A particle in a wavy disc with the harmonics 3 and 4

A hard wall follows (ρ cos t, ρ sin t), with ρ = 1 + 0.05 cos 3t + 0.1 cos 4t. Bound the lowest eigenvalue λ of the continuum −∇² inside.

Bounds, including those on the sums u and v, are rounded outwards (lower ones down, upper ones up). Percentages come from the printed bounds.

The area is 1.00625π, so Faber–Krahn gives λ ≥ 5.747. In polar coordinates, these two sums solve −∇²ψ = k²ψ exactly, for k = 2.4 and 2.52:

u = J₀(2.4r) − 0.04 J₁(2.4r) cos θ − 0.01 J₂(2.4r) cos 2θ + 0.27 J₃(2.4r) cos 3θ + 2 J₄(2.4r) cos 4θ − 0.56 J₅(2.4r) cos 5θ − 1.5 J₆(2.4r) cos 6θ − 32 J₇(2.4r) cos 7θ
v = J₀(2.52r) − 0.04 J₁(2.52r) cos θ + 0.02 J₂(2.52r) cos 2θ + 0.35 J₃(2.52r) cos 3θ + 1.6 J₄(2.52r) cos 4θ − 0.41 J₅(2.52r) cos 5θ − 1.1 J₆(2.52r) cos 6θ − 22 J₇(2.52r) cos 7θ

Along the part of the wall that symmetry doesn't repeat, with each term rounded to three decimals and left out if that gives zero:

t | r | u on the wall | v on the wall
0° | 1.150 | −0.168 − 0.017 − 0.005 + 0.072 + 0.204 − 0.017 − 0.011 − 0.048 = 0.010 | −0.224 − 0.015 + 0.010 + 0.102 + 0.190 − 0.015 − 0.010 − 0.045 = −0.007
15° | 1.085 | −0.099 − 0.018 − 0.004 + 0.045 + 0.085 − 0.003 + 0.008 = 0.014 | −0.158 − 0.017 + 0.008 + 0.064 + 0.079 − 0.003 + 0.008 = −0.019
30° | 0.950 | 0.066 − 0.019 − 0.002 − 0.054 + 0.006 + 0.004 + 0.012 = 0.013 | 0.006 − 0.018 + 0.004 − 0.051 + 0.006 + 0.004 + 0.011 = −0.038
45° | 0.865 | 0.181 − 0.016 − 0.027 − 0.078 + 0.003 − 0.005 = 0.058 | 0.122 − 0.016 − 0.039 − 0.074 + 0.003 − 0.005 = −0.009
60° | 0.900 | 0.133 − 0.011 + 0.002 − 0.042 − 0.045 − 0.003 − 0.003 − 0.005 = 0.026 | 0.073 − 0.011 − 0.004 − 0.061 − 0.042 − 0.003 − 0.003 − 0.004 = −0.055
75° | 1.015 | −0.016 − 0.005 + 0.004 − 0.039 + 0.068 − 0.009 + 0.020 = 0.023 | −0.076 − 0.005 − 0.008 − 0.056 + 0.064 − 0.009 + 0.019 = −0.071
90° | 1.100 | −0.115 + 0.005 + 0.177 + 0.009 = 0.076 | −0.173 − 0.010 + 0.165 + 0.008 = −0.010
105° | 1.085 | −0.099 + 0.005 + 0.004 + 0.045 + 0.085 + 0.013 − 0.031 = 0.022 | −0.158 + 0.004 − 0.008 + 0.064 + 0.079 + 0.011 − 0.030 = −0.038
120° | 1.000 | 0.003 + 0.010 + 0.002 + 0.053 − 0.064 + 0.005 − 0.005 + 0.009 = 0.013 | −0.058 + 0.010 − 0.004 + 0.077 − 0.061 + 0.004 − 0.005 + 0.009 = −0.028
135° | 0.935 | 0.086 + 0.016 + 0.032 − 0.102 − 0.005 + 0.009 = 0.036 | 0.025 + 0.015 + 0.047 − 0.097 − 0.004 + 0.008 = −0.006
150° | 0.950 | 0.066 + 0.019 − 0.002 − 0.054 − 0.006 + 0.004 − 0.012 = 0.015 | 0.006 + 0.018 + 0.004 − 0.051 − 0.006 + 0.004 − 0.011 = −0.036
165° | 1.015 | −0.016 + 0.020 − 0.004 − 0.039 + 0.068 + 0.003 − 0.005 = 0.027 | −0.076 + 0.019 + 0.008 − 0.056 + 0.064 + 0.002 − 0.005 = −0.044
180° | 1.050 | −0.058 + 0.020 − 0.004 − 0.059 + 0.152 + 0.011 − 0.007 + 0.026 = 0.081 | −0.118 + 0.018 + 0.009 − 0.085 + 0.142 + 0.010 − 0.006 + 0.025 = −0.005

A fine grid with a bound on the second derivative proves u ≥ 0.0055 and v ≤ −0.0048 on the whole wall. As v(0) = 1, a nodal domain of v lies inside, so λ ≤ 2.52² = 6.3504. If u were negative somewhere inside, that nodal domain would have the level 2.4², and so by Faber–Krahn an area of at least 1.004π. For r ≤ 0.1, |Jₘ(x)| ≤ (x/2)ᵐ/m! gives u ≥ J₀(0.24) − 0.005 > 0. The remaining area 0.99625π is too small. So u is positive, and by Barta λ ≥ 2.4² = 5.76. Linear programs for the coefficients, which must leave a margin for the gaps in the grid, give:

highest order | lower | upper | gap/upper | time
0 | 4.37 | 7.79 | 44% | 0.2 s
1 | 4.68 | 7.23 | 35% | 0.3 s
2 | 4.72 | 7.23 | 35% | 0.4 s
4 | 5.78 | 6.33 | 8.7% | 0.5 s
7 | 5.82 | 6.28 | 7.3% | 0.8 s
11 | 5.97 | 6.12 | 2.5% | 1.2 s
17 | 6.026 | 6.068 | 0.69% | 1.4 s

The best lower bound, 6.026, beats Faber–Krahn by 4.9%.